Positive operators on two qubits: is (A + B)² ≥ A²?

X, Y, Z are Pauli matrices, and a string is a product of them. Show that A and B are nonnegative, and decide whether (A + B)² ≥ A², as it would be for numbers.
  (a) A = 5 − 4X₁X₂ − X₁Z₂; B = 5 − X₁X₂ − 4Z₁X₂ + 2Z₂
  (b) A = 5 + 4X₁X₂ + 2X₁Z₂; B = 6 + X₁X₂ + 4Z₁X₂ − 4Z₂
  (c) A = 3 + 2X₁X₂ − 2X₁Z₂; B = 2 + X₁X₂ − Z₁X₂ − Z₂
  (d) A = 3 + 2X₁X₂ − X₁Z₂; B = 4 + 3X₁X₂ − 2Z₁X₂ − Z₂

Bounds are rounded outwards (lower ones down, upper ones up).

(a) A sum Σ aP of mutually anticommuting strings squares to Σ a², so it is at least −√(Σ a²). Splitting the terms into such groups,
  −4X₁X₂ − X₁Z₂ ≥ −√(16 + 1) = −√17
and A ≥ 5 − √17 ≥ 0.87. Likewise
  −X₁X₂ − 4Z₁X₂ + 2Z₂ ≥ −√(1 + 16 + 4) = −√21
and B ≥ 5 − √21 ≥ 0.41. If A and B commuted, that would settle it. But AB − BA = −32iY₁ + 16iX₁Y₂ + 2iY₂.

Anticommuting pairs drop out of the symmetric product: AB + BA = 58 − 50X₁X₂ + 8Y₁Y₂ − 4X₁ − 10X₁Z₂ − 40Z₁X₂ + 20Z₂, and B² = 46 − 10X₁X₂ − 40Z₁X₂ + 20Z₂. The question is whether M = (A + B)² − A² = AB + BA + B² = 104 + 2H is nonnegative, where H = −30X₁X₂ + 4Y₁Y₂ − 2X₁ − 5X₁Z₂ − 40Z₁X₂ + 20Z₂.

Take the state (unnormalized, with Z = 1 on ↑):
  |↑↑⟩ + |↑↓⟩ + |↓↓⟩ on sites 1 and 2, with ⟨X₁⟩ = ⟨X₁X₂⟩ = ⟨Z₁X₂⟩ = 2/3, ⟨Z₂⟩ = −1/3, ⟨X₁Z₂⟩ = ⟨Y₁Y₂⟩ = −2/3
This gives ⟨H⟩ = −30·(2/3) + 4·(−2/3) − 2·(2/3) − 5·(−2/3) − 40·(2/3) + 20·(−1/3) = −54. Then ⟨M⟩ = 104 + 2·(−54) = −4, so the inequality is false. M's least eigenvalue (uncertified) is about −4.499.

(b) Grouping the terms,
  4X₁X₂ + 2X₁Z₂ ≥ −√(16 + 4) = −2√5
and A ≥ 5 − 2√5 ≥ 0.52. Likewise
  X₁X₂ + 4Z₁X₂ − 4Z₂ ≥ −√(1 + 16 + 16) = −√33
and B ≥ 6 − √33 ≥ 0.25. But AB − BA = −32iY₁ + 32iX₁Y₂ + 4iY₂.

Now AB + BA = 68 + 58X₁X₂ + 16Y₁Y₂ − 16X₁ + 24X₁Z₂ + 40Z₁X₂ − 40Z₂, and B² = 69 + 12X₁X₂ + 48Z₁X₂ − 48Z₂. The question is whether M = AB + BA + B² = 137 + 2H is nonnegative, where H = 35X₁X₂ + 8Y₁Y₂ − 8X₁ + 12X₁Z₂ + 44Z₁X₂ − 44Z₂.

Take the state:
  5|↑↑⟩ − 4|↑↓⟩ + 6|↓↑⟩ + |↓↓⟩ on sites 1 and 2, with ⟨X₁⟩ = 2/3, ⟨Z₂⟩ = 22/39, ⟨X₁X₂⟩ = −19/39, ⟨X₁Z₂⟩ = 34/39, ⟨Y₁Y₂⟩ = −29/39, ⟨Z₁X₂⟩ = −2/3
This gives ⟨H⟩ = 35·(−19/39) + 8·(−29/39) − 8·(2/3) + 12·(34/39) + 44·(−2/3) − 44·(22/39) = −2809/39 ≤ −72.0256. Then ⟨M⟩ = 137 + 2·(−2809/39) = −275/39 ≤ −7.0512, so the inequality is false. M's least eigenvalue is about −8.063.

(c) Grouping the terms,
  2X₁X₂ − 2X₁Z₂ ≥ −√(4 + 4) = −2√2
and A ≥ 3 − 2√2 ≥ 0.17. Likewise
  X₁X₂ − Z₁X₂ − Z₂ ≥ −√(1 + 1 + 1) = −√3
and B ≥ 2 − √3 ≥ 0.26. But AB − BA = 4iY₁ + 4iX₁Y₂ − 4iY₂.

Now AB + BA = 16 + 14X₁X₂ + 4Y₁Y₂ + 4X₁ − 8X₁Z₂ − 6Z₁X₂ − 6Z₂, and B² = 7 + 4X₁X₂ − 4Z₁X₂ − 4Z₂. The question is whether M = AB + BA + B² = 23 + 2H is nonnegative, where H = 9X₁X₂ + 2Y₁Y₂ + 2X₁ − 4X₁Z₂ − 5Z₁X₂ − 5Z₂.

Take the state:
  2|↑↑⟩ + 3|↑↓⟩ − 3|↓↑⟩ − |↓↓⟩ on sites 1 and 2, with ⟨X₁⟩ = −18/23, ⟨Z₂⟩ = 3/23, ⟨X₁X₂⟩ = −22/23, ⟨X₁Z₂⟩ = −6/23, ⟨Y₁Y₂⟩ = −14/23, ⟨Z₁X₂⟩ = 6/23
This gives ⟨H⟩ = 9·(−22/23) + 2·(−14/23) + 2·(−18/23) − 4·(−6/23) − 5·(6/23) − 5·(3/23) = −283/23 ≤ −12.3043. Then ⟨M⟩ = 23 + 2·(−283/23) = −37/23 ≤ −1.6086, so the inequality is false. M's least eigenvalue is about −1.676.

(d) Grouping the terms,
  2X₁X₂ − X₁Z₂ ≥ −√(4 + 1) = −√5
and A ≥ 3 − √5 ≥ 0.76. Likewise
  3X₁X₂ − 2Z₁X₂ − Z₂ ≥ −√(9 + 4 + 1) = −√14
and B ≥ 4 − √14 ≥ 0.25. But AB − BA = 8iY₁ + 4iX₁Y₂ − 6iY₂.

Now AB + BA = 36 + 34X₁X₂ + 4Y₁Y₂ + 2X₁ − 8X₁Z₂ − 12Z₁X₂ − 6Z₂, and B² = 30 + 24X₁X₂ − 16Z₁X₂ − 8Z₂. The question is whether M = AB + BA + B² = 66 + 2H is nonnegative, where H = 29X₁X₂ + 2Y₁Y₂ + X₁ − 4X₁Z₂ − 14Z₁X₂ − 7Z₂.

Take the state:
  3|↑↑⟩ + 6|↑↓⟩ − 7|↓↑⟩ on sites 1 and 2, with ⟨X₁⟩ = ⟨X₁Z₂⟩ = −21/47, ⟨Z₂⟩ = 11/47, ⟨X₁X₂⟩ = ⟨Y₁Y₂⟩ = −42/47, ⟨Z₁X₂⟩ = 18/47
This gives ⟨H⟩ = 29·(−42/47) + 2·(−42/47) − 21/47 − 4·(−21/47) − 14·(18/47) − 7·(11/47) = −1568/47 ≤ −33.3617. Then ⟨M⟩ = 66 + 2·(−1568/47) = −34/47 ≤ −0.7234, so the inequality is false. M's least eigenvalue is about −0.979.